A Delsarte–Yudin test of an eigenspace embedding of the point graph of a generalized quadrangle of order (3, 3) as a ground state of 1/(r² + 1) on S²³

N = 40 classical particles lie on the unit sphere in ℝ²⁴, and r is the chord between two. The energy E sums 1/(r² + 1) over all 780 pairs, and E₀ is its minimum. The candidate is the vertices of the point graph of a generalized quadrangle of order (3, 3), which is distance-regular with intersection array {12, 9; 1, 4}, projected on the eigenspace 2 of its adjacency matrix and normalized.

Bounds are rounded outwards (lower ones down, upper ones up). Unlike other decimals, differences from a bound (also as percentages) use its printed value.

A vertex has 12, 27 others at graph distances 1, 2. The eigenvalue equation for the inner products t_i at distance i reads 12t₁ = 2, 1 + 2t₁ + 9t₂ = 2t₁, so they are 1/6, −1/9. Their squares sum to 5/3 over all vertices, which confirms the dimension 40/(5/3) = 24.

With t = x·y = 1 − r²/2, a pair has f(t) = 1/(3 − 2t). The zonal polynomials of S²³ are P₁ = t, P₂ = (24t² − 1)/23, P₃ = (26t³ − 3t)/23, … Decimals are calculated from unrounded values, and then rounded.
t | partners n | f | P₂ | P₃
−1/9 | 27 | 9/29 | −19/621 | 217/16767
1/6 | 12 | 3/8 | −1/69 | −41/2484
So E/N = ½ Σ n f = 747/116. The candidate's structure factors S_k = 1 + Σ n P_k are S₁ = 0, S₂ = 0, S₃ = 715/621, so it's a 2-design. Any configuration's S_k are sums of squares, and for h = Σ c_k P_k,
2E/N = 40c₀ − h(1) + Σ n (f − h) + Σ_(k≥1) c_k S_k.
A bound needs h ≤ f and c₁, c₂, … ≥ 0.

Interpolating f at its own −1/9, −1/9, 1/6, 1/6 gives Newton coefficients 9/29, 162/841, 243/1682, 729/6728, and h = 36555/107648 + (41031/174928) P₁ + (15525/107648) P₂ + (16767/174928) P₃. It proves E₀/N ≥ 6.3844, and misses the candidate by (c₃S₃)/2 ≈ 0.055.

In an ideal 2-design, the 39 partners would have Σt = −1, Σt² = 2/3. Radau quadrature puts them at −1 and the root of 114t + 1, that is at −1, −0.0088, with weights 0.66, 38.34. Let h touch f nearby. The divided differences of f at −1, 0, 0 are
order 0: 1/5, 1/3, 1/3
order 1: 2/15, 2/9
order 2: 4/45
Newton's products expand as
t + 1 = 1 + P₁
(t + 1)t = 1/24 + P₁ + (23/24) P₂
So h = 91/270 + (2/9) P₁ + (23/270) P₂. The slack f − h = (4/45)(t + 1)t²/(3/2 − t) is nonnegative on [−1, 1). Hence E₀/N ≥ (40c₀ − h(1))/2 = (40 × 91/270 − 29/45)/2, and
6.4185 ≤ E₀/N ≤ 6.4397.

These bounds differ by 0.0212, which is 11% of the 0.187 saved over random positions. Of the slack, 38.7% comes from t = −1/9 and 61.3% from t = 1/6. The candidate is not a ground state: numerical descent reaches a verified E/N ≤ 6.4234, which is below the candidate's E/N by 0.0163, or 77% of the gap. So 6.4185 ≤ E₀/N ≤ 6.4234.

Lower degrees give 6.390 (degree 1, contacts at −0.026).